C₂¹⁰⁺ at a bond length of 0.2: a lower bound from the local energy of a Jastrow function, built term by term from a shortlist

Two electrons move around these fixed nuclei, with positions (x, y, z) in bohr:
  1: charge 6 at (0, 0, −0.1)
  2: charge 6 at (0, 0, 0.1)
E is the ground-state energy. In atomic units, without the constant repulsion between the nuclei, H = −∇²/2 + V, where ∇ acts on the coordinates of both electrons, u is the distance between them, and V is 1/u plus the sum over electrons and nuclei of −(charge)/(distance). Write Δ for ∇².
A variational calculation with many Gaussians gives −93.205, a little above E (computed). The task is to prove a lower bound without a basis set.

Terms that are alike share a coefficient, and are written as sums:
  Σ is over all the nuclei
  Σ_K is over the pair (1, 2), 0.20 apart
Inside a sum, a is an electron's distance from the first nucleus and b from the second. So |∇a| = 1 and Δa = 2/a, and c = ∇a·∇b is the cosine of the angle between the directions to the two nuclei. Also r² = x² + y² + z². A term for one electron stands for its sum over both.
Terms for both electrons depend on u and, inside a sum, on the electrons' distances a₁ and a₂ from the nucleus, on Hylleraas's coordinates s = a₁ + a₂ and t = a₁ − a₂, and on the scalar product h of their positions measured from it. In those terms p = a₁a₂, and c is instead h/p, the cosine of the angle between the electrons. Then
  |∇s|² = 2, |∇t|² = 2, |∇u|² = 2, |∇h|² = (s² + t²)/2, ∇s·∇t = 0, ∇s·∇u = s(1 − c)/u, ∇s·∇h = sc, ∇t·∇u = t(1 + c)/u, ∇t·∇h = −tc, ∇u·∇h = −u, Δs = 2s/p, Δt = −2t/p, Δu = 4/u, Δh = 0.
They may also use g = Σ(1/(0.02 + a²)) and v = z/√(0.03 + r²), with a subscript for the electron.

The local energy of φ = exp(−S) is
  W = Hφ/φ = V + ΔS/2 − |∇S|²/2.
For any state ψ, integration by parts gives ⟨ψ|H − W|ψ⟩ = ∫|∇ψ − ψ∇φ/φ|²/2 ≥ 0, so E ≥ inf W (Barta's inequality). Here S must be finite inside the region. It may have cusps, but no kink across a surface, which would add a delta function to W. W is concave in the coefficients of S, so optimizing them is a convex problem with one constraint for each configuration, and only a few constraints are active. Adding a multiple of f to S changes W at the rate Δf/2 − ∇S·∇f. It can raise the best bound by at most its coefficient times the sum of these rates, weighted by the active constraints' Lagrange multipliers. Limits are for ε → 0⁺. Where W diverges, the constraint is that its leading coefficient is not negative, and the rates are those of that coefficient. The rates use the printed coefficients. Multipliers and optimized values are only computed. The multipliers add up to 1, apart from those where W diverges, and negligible ones are left out. “Proved” means that W ≥ the bound was verified for all configurations by interval arithmetic on boxes, with 1/r as a coordinate far away, and with each pole bounded through its coefficient. In six dimensions that is costly, so only the last S is proved. To keep it affordable, the optimization holds the coefficient of each pole at a nucleus above 0.072, and that of 1/u above 0.15. The proved bound is rounded down, and the gaps and the final percentage come from the printed energies.

Start with S = α Σ(a), a product of orbitals on all the nuclei. W's poles at the nuclei must not be negative, so α ≥ 6. But far away all the ∇a are parallel, so |∇S|² tends to at least 288, and the best bound is only −144. S needs each cusp only near its own nucleus.

The first new term comes from a scan of logarithms and reciprocals of sums over the nuclei, with constants sized from the charges and the variational calculation. Every candidate in turn is added, with all the coefficients roughly optimized, and one is picked by how much of the gap to the computed E it closes, with a penalty for its length. The other candidates shown are sampled afterwards, favouring those that gain, but leaving out any that beat it or nearly tie.

Round 1. About 20 candidates are tried for a term βf, including these:
  f = ln(Σ(exp(−5a))), for which, with m for the sum, ∇m = Σ((−5 exp(−5a))∇a), Δm = Σ((25 − 10/a) exp(−5a)) and Δf = Δm/m − |∇m|²/m².
  f = ln(Σ(1/(1 + a)⁴)), for which, with m for the sum, ∇m = Σ((−4/(1 + a)⁵)∇a), Δm = Σ(20/(1 + a)⁶ − 8/(a(1 + a)⁵)) and Δf = Δm/m − |∇m|²/m².
  f = ln(Σ(1/(1 + a)²)), for which, with m for the sum, ∇m = Σ((−2/(1 + a)³)∇a), Δm = Σ(6/(1 + a)⁴ − 4/(a(1 + a)³)) and Δf = Δm/m − |∇m|²/m².
  f = ln(Σ(exp(−8a))), for which, with m for the sum, ∇m = Σ((−8 exp(−8a))∇a), Δm = Σ((64 − 16/a) exp(−8a)) and Δf = Δm/m − |∇m|²/m².
With all the coefficients optimized again:
  f | best β | bound
  ln(Σ(exp(−5a))) | −1.4 | −97
  ln(Σ(1/(1 + a)⁴)) | −2.5 | −103
  ln(Σ(1/(1 + a)²)) | −8.4 | −107
  ln(Σ(exp(−8a))) | −0.61 | −98
Keep ln(Σ(exp(−5a))), so that S = α Σ(a) + β ln(Σ(exp(−5a))).
Refined further, the optimum has β ≈ −1.43 and α ≈ 0.903, and before rounding gives inf W ≈ −97 (computed), which leaves a gap of 3.8 to the computed E.
At the optimum, the active constraints are:
  (1) electron 1 at (−0.143, 0, 0.004), 0.17 from nucleus 2; electron 2 at (0.143, 0, −0.004), 0.17 from nucleus 1; u ≈ 0.29: multiplier 0.77
  (2) electron 1 at (−0.001, 0, 0.162), 0.062 from nucleus 2; electron 2 at (0.001, 0, −0.162), 0.062 from nucleus 1; u ≈ 0.32: multiplier 0.23

Later terms often gain nothing until others are there, so a larger search, which is not shown, first makes a shortlist. From about 150 simple terms, sized in the same way, it adds many to S, picking each to reduce the mean square of W's shortfall below a goal near the computed E. It then drops the least useful of them until nine are left, and repeats the adding and dropping twice more.
The later rounds go back to the S of round 1, and only decide in what order to add these terms, and when to stop. Each optimizes roughly with every unused one, then fully with the three that look best, and keeps the best of those. Their pairs are tried too, and the best pair is kept instead if it does clearly better and none of the three gains much alone. Only then are the pairs shown, without near-ties. A few other terms are drawn at random for comparison. They are never kept, and are left out if they nearly tie with the best of the three, or beat it.

Round 2. The shortlist has nine candidates for a term γf, and these look best:
  f = ln(Σ(a)), for which, with m for the sum, ∇m = Σ((1)∇a), Δm = Σ(2/a) and Δf = Δm/m − |∇m|²/m².
  f = u/(0.5 + u), Δf = 4/(u(0.5 + u)) − 8/(0.5 + u)² + 4u/(0.5 + u)³.
  f = Σ(h/(0.2 + s)³), Δf = Σ(−6hs/(p(0.2 + s)⁴) − 6sc/(0.2 + s)⁴ + 24h/(0.2 + s)⁵).
Another, for comparison:
  f = Σ(h/(0.3 + s)²), Δf = Σ(−4hs/(p(0.3 + s)³) − 4sc/(0.3 + s)³ + 12h/(0.3 + s)⁴).
With all the coefficients optimized again:
  f | rates at (1), (2) | weighted sum | best γ | bound
  ln(Σ(a)) | −25, −26 | −25 | −0.064 | −96.1
  u/(0.5 + u) | −8.3, −10 | −8.7 | −0.19 | −95.6
  Σ(h/(0.2 + s)³) | 28, 59 | 35 | 0.034 | −96.2
  Σ(h/(0.3 + s)²) | 11, 19 | 13 | 0.096 | −96.2
Keep u/(0.5 + u), so that S = α Σ(a) + β ln(Σ(exp(−5a))) + γu/(0.5 + u).
Refined further, the optimum has γ ≈ −0.196, β ≈ −1.44 and α ≈ 0.938, and before rounding gives inf W ≈ −95.6 (computed), which leaves a gap of 2.4.
At the optimum, the active constraints are:
  (1) electron 1 at (0.108, 0.002, 0.107), 0.11 from nucleus 2; electron 2 at (0.108, 0, −0.105), 0.11 from nucleus 1; u ≈ 0.21: multiplier 0.98
  (2) electron 1 at (−0.15, 0, 0), 0.18 from nuclei 1 and 2; electron 2 at (0.15, 0, 0), 0.18 from nuclei 1 and 2; u ≈ 0.30: multiplier 0.02

Round 3. The shortlist has eight candidates for a term δf, and these look best:
  f = Σ(ln(0.05 + a²)), Δf = Σ(6/(0.05 + a²) − 4a²/(0.05 + a²)²).
  f = ln(Σ(a)).
  f = Σ(1/((0.05 + a₁²)(0.05 + a₂²))).
Others, for comparison:
  f = Σ(t²/(0.5 + u)), Δf = Σ(4/(0.5 + u) − 4t²/(p(0.5 + u)) − 4t²(2 + c)/(u(0.5 + u)²) + 4t²/(0.5 + u)³).
  f = Σ(t²/((0.2 + s)²(0.2 + u))).
With all the coefficients optimized again:
  f | rates at (1), (2) | weighted sum | best δ | bound
  Σ(ln(0.05 + a²)) | 16, −0.36 | 16 | 0.028 | −95.17
  ln(Σ(a)) | −26, −28 | −26 | −0.049 | −94.39
  Σ(1/((0.05 + a₁²)(0.05 + a₂²))) | 2600, 5700 | 2700 | 0.00021 | −95.11
  Σ(t²/(0.5 + u)) | 2.2, 5 | 2.3 | 0.086 | −95.41
  Σ(t²/((0.2 + s)²(0.2 + u))) | 18, 25 | 18 | 0.018 | −95.28
Keep ln(Σ(a)), so that S = α Σ(a) + β ln(Σ(exp(−5a))) + γu/(0.5 + u) + δ ln(Σ(a)).
Refined further, the optimum has δ ≈ −0.0485, γ ≈ −0.213, β ≈ −1.43 and α ≈ 1.09, and before rounding gives inf W ≈ −94.39 (computed), which leaves a gap of 1.2.
At the optimum, the active constraints are:
  (1) electron 1 at (0.083, 0, 0.062), 0.091 from nucleus 2; electron 2 at (0.238, 0, −0.102), 0.24 from nucleus 1; u ≈ 0.23: multiplier 0.54
  (2) electron 1 at (−0.18, 0, 0), 0.21 from nuclei 1 and 2; electron 2 at (0.18, 0, 0), 0.21 from nuclei 1 and 2; u ≈ 0.36: multiplier 0.46
  (3) electron 1 at (ε, 0, 0.1), on nucleus 2; electron 2 at (0.24, 0, −0.2), 0.26 from nucleus 1; u ≈ 0.38: εW → α − 3.66β + 5δ − 6 (to three digits), multiplier 4.5
  (4) electron 1 at (0, 0, 0.06), 0.040 from nucleus 2; electron 2 at (0.5ε, −0.2ε, 0.06 − 0.9ε), 0.040 from nucleus 2; u → 0: εW → 3.81γ + 0.953 (to three digits), multiplier 0.65

Round 4. The shortlist has seven candidates for a term ηf, and these look best:
  f = g₁g₂.
  f = Σ_K(1/(0.005 + ab)), Δf = Σ_K(−2a/(b(0.005 + ab)²) − 2b/(a(0.005 + ab)²) − 2c/(0.005 + ab)² + 2a²/(0.005 + ab)³ + 2b²/(0.005 + ab)³ + 4abc/(0.005 + ab)³).
  f = Σ(1/((0.05 + a₁²)(0.05 + a₂²))).
Others, for comparison:
  f = Σ_K(ln(0.05 + (a − b)²)), Δf = Σ_K(4(a − b)/(a(0.05 + (a − b)²)) − 4(a − b)/(b(0.05 + (a − b)²)) + 4(1 − c)/(0.05 + (a − b)²) + 8(a − b)²(c − 1)/(0.05 + (a − b)²)²).
  f = Σ(h/(0.2 + s)²), Δf = Σ(−4hs/(p(0.2 + s)³) − 4sc/(0.2 + s)³ + 12h/(0.2 + s)⁴).
With all the coefficients optimized again:
  f | rates at (1), (2), (3), (4) | weighted sum | best η | bound
  g₁g₂ | 41000, 83000, 0, 0 | 60000 | 0.0000021 | −94.32
  Σ_K(1/(0.005 + ab)) | 2500, 2700, −8000, 0 | −33000 | −0.0000075 | −94.26
  Σ(1/((0.05 + a₁²)(0.05 + a₂²))) | 3900, 8300, 0, 0 | 5900 | 0.000051 | −94.29
  Σ_K(ln(0.05 + (a − b)²)) | 17, 38, −4.4, 0 | 6.9 | no gain (meaning under about 1% of what is left to gain)
  Σ(h/(0.2 + s)²) | −13.6, 15.4, 0, 0 | −0.26 | no gain
Keep Σ_K(1/(0.005 + ab)), so that S = α Σ(a) + β ln(Σ(exp(−5a))) + γu/(0.5 + u) + δ ln(Σ(a)) + η Σ_K(1/(0.005 + ab)).
Refined further, the optimum has η ≈ −0.0000076, δ ≈ −0.0569, γ ≈ −0.194, β ≈ −1.4 and α ≈ 1.19, and before rounding gives inf W ≈ −94.26 (computed), which leaves a gap of 1.1.
At the optimum, the active constraints are:
  (1) electron 1 at (0.068, 0, 0.083), 0.070 from nucleus 2; electron 2 at (0.265, 0, −0.127), 0.27 from nucleus 1; u ≈ 0.29: multiplier 1
  (2) electron 1 at (ε, 0, 0.1), on nucleus 2; electron 2 at (0.12, 0, −0.15), 0.13 from nucleus 1; u ≈ 0.28: εW → α − 3.66β + 5δ − 8000η − 6 (to three digits), multiplier 0.32

Round 5. The shortlist has six candidates for a term ζf, and these look best:
  f = Σ(1/((0.05 + a₁²)(0.05 + a₂²))).
  f = u/(0.2 + u), Δf = 4/(u(0.2 + u)) − 8/(0.2 + u)² + 4u/(0.2 + u)³.
  f = Σ(h/(0.2 + s)³).
Another, for comparison:
  f = u, Δf = 4/u.
With all the coefficients optimized again:
  f | rates at (1), (2) | weighted sum | best ζ | bound
  Σ(1/((0.05 + a₁²)(0.05 + a₂²))) | 3200, 0 | 3200 | 0.000014 | −94.21
  u/(0.2 + u) | −1.3, 0 | −1.3 | −0.015 | −94.24
  Σ(h/(0.2 + s)³) | −20, 0 | −20 | −0.0048 | −94.16
  u | 2.5, 0 | 2.5 | 0.020 | −94.21
Some pairs, as ζf + κg:
  f | g | best ζ, κ | bound
  Σ(h/(0.2 + s)³) | u/(0.2 + u) | −0.013, 0.027 | −94.10
  Σ(h/(0.2 + s)³) | Σ(1/((0.05 + a₁²)(0.05 + a₂²))) | −0.0071, 0.000028 | −94.14
  Σ(1/((0.05 + a₁²)(0.05 + a₂²))) | u/(0.2 + u) | 0.000013, −0.014 | −94.20
Keep Σ(h/(0.2 + s)³) and u/(0.2 + u), so that S = α Σ(a) + β ln(Σ(exp(−5a))) + γu/(0.5 + u) + δ ln(Σ(a)) + η Σ_K(1/(0.005 + ab)) + ζ Σ(h/(0.2 + s)³) + κu/(0.2 + u).
Refined further, the optimum has κ ≈ 0.0284, ζ ≈ −0.0137, η ≈ −0.00000618, δ ≈ −0.0544, γ ≈ −0.283, β ≈ −1.4 and α ≈ 1.17, and before rounding gives inf W ≈ −94.1 (computed), which leaves a gap of 0.90.
At the optimum, the active constraints with the largest multipliers, apart from those where W diverges, are:
  (1) electron 1 at (0.1, 0, 0.05), 0.11 from nucleus 2; electron 2 at (0.36, 0, −0.02), 0.37 from nucleus 1; u ≈ 0.27: multiplier 0.46
  (2) electron 1 at (0, 0, −0.04), 0.060 from nucleus 1; electron 2 at (0, 0, 0.19), 0.090 from nucleus 2; u ≈ 0.23: multiplier 0.17
  (3) electron 1 at (0.082, 0, 0.083), 0.084 from nucleus 2; electron 2 at (0.135, 0, −0.104), 0.14 from nucleus 1; u ≈ 0.19: multiplier 0.13
  (4) electron 1 at (0, 0, −0.18), 0.080 from nucleus 1; electron 2 at (0, 0, 0.18), 0.080 from nucleus 2; u ≈ 0.36: multiplier 0.13

Round 6. The shortlist has four candidates for a term νf, and these look best:
  f = g₁g₂.
  f = Σ(ln(0.05 + a²)).
  f = Σ(h²/(0.2 + s)⁴), Δf = Σ((s² + t²)/(0.2 + s)⁴ − 8h²s/(p(0.2 + s)⁵) − 16hsc/(0.2 + s)⁵ + 40h²/(0.2 + s)⁶).
Others, for comparison:
  f = v₁v₂.
  f = z²/√(1/200 + r²), Δf = −7z²/((1/200 + r²)√(1/200 + r²)) + 3r²z²/((1/200 + r²)²√(1/200 + r²)) + 2/√(1/200 + r²).
With all the coefficients optimized again:
  f | best ν | bound
  g₁g₂ | no gain
  Σ(ln(0.05 + a²)) | no gain
  Σ(h²/(0.2 + s)⁴) | −0.12 | −94.01
  v₁v₂ | 0.0033 | −94.07
  z²/√(1/200 + r²) | no gain
Some pairs, as νf + τg:
  f | g | best ν, τ | bound
  Σ(ln(0.05 + a²)) | g₁g₂ | 0.0057, −0.00000077 | −94.08
  Σ(h²/(0.2 + s)⁴) | Σ(ln(0.05 + a²)) | −0.18, 0.0078 | −93.92
  Σ(h²/(0.2 + s)⁴) | g₁g₂ | −0.13, −0.00000095 | −94.00
Keep Σ(h²/(0.2 + s)⁴) and Σ(ln(0.05 + a²)), so that S = α Σ(a) + β ln(Σ(exp(−5a))) + γu/(0.5 + u) + δ ln(Σ(a)) + η Σ_K(1/(0.005 + ab)) + ζ Σ(h/(0.2 + s)³) + κu/(0.2 + u) + ν Σ(h²/(0.2 + s)⁴) + τ Σ(ln(0.05 + a²)).
Refined further, the optimum has τ ≈ 0.00793, ν ≈ −0.188, κ ≈ 0.0663, ζ ≈ −0.0275, η ≈ −0.00000867, δ ≈ −0.0615, γ ≈ −0.378, β ≈ −1.41 and α ≈ 1.16, and before rounding gives inf W ≈ −93.92 (computed), which leaves a gap of 0.72.

Round 7. The shortlist has two candidates for a term ξf:
  f = Σ(1/((0.05 + a₁²)(0.05 + a₂²))).
  f = g₁g₂.
Another, for comparison:
  f = Σ(t²/(0.3 + s + u)²), Δf = Σ(4/(0.3 + s + u)² − 4t²/(p(0.3 + s + u)²) − 8t²(2 + c)/(u(0.3 + s + u)³) − 4st²/(p(0.3 + s + u)³) + 12st²(1 − c)/(u(0.3 + s + u)⁴) + 24t²/(0.3 + s + u)⁴).
With all the coefficients optimized again:
  f | best ξ | bound
  Σ(1/((0.05 + a₁²)(0.05 + a₂²))) | 0.000023 | −93.906
  g₁g₂ | no gain
  Σ(t²/(0.3 + s + u)²) | no gain
One pair, as ξf + θg:
  f | g | best ξ, θ | bound
  Σ(1/((0.05 + a₁²)(0.05 + a₂²))) | g₁g₂ | 0.000098, −0.0000045 | −93.76
Keep Σ(1/((0.05 + a₁²)(0.05 + a₂²))) and g₁g₂, so that S = α Σ(a) + β ln(Σ(exp(−5a))) + γu/(0.5 + u) + δ ln(Σ(a)) + η Σ_K(1/(0.005 + ab)) + ζ Σ(h/(0.2 + s)³) + κu/(0.2 + u) + ν Σ(h²/(0.2 + s)⁴) + τ Σ(ln(0.05 + a²)) + ξ Σ(1/((0.05 + a₁²)(0.05 + a₂²))) + θg₁g₂.
Refined further, the optimum has θ ≈ −0.00000427, ξ ≈ 0.0000949, τ ≈ 0.0231, ν ≈ −0.209, κ ≈ 0.0683, ζ ≈ −0.0284, η ≈ −0.0000127, δ ≈ −0.0577, γ ≈ −0.383, β ≈ −1.41 and α ≈ 1.11, and before rounding gives inf W ≈ −93.76 (computed), which leaves a gap of 0.56.

With the coefficients rounded one at a time, optimizing the rest again, and with room left for the interval arithmetic,
  S = 1.102 Σ(a) − 1.41 ln(Σ(exp(−5a))) − 0.383u/(0.5 + u) − 0.057 ln(Σ(a)) − 0.000013 Σ_K(1/(0.005 + ab)) − 0.028 Σ(h/(0.2 + s)³) + 0.07u/(0.2 + u) − 0.2 Σ(h²/(0.2 + s)⁴) + 0.023 Σ(ln(0.05 + a²)) + 0.00009 Σ(1/((0.05 + a₁²)(0.05 + a₂²))) − 0.000004g₁g₂
is proved to give E ≥ −93.81. Without the electrons' repulsion the energy would be −98.09 (computed), so the bound recovers about 88% of what the repulsion adds.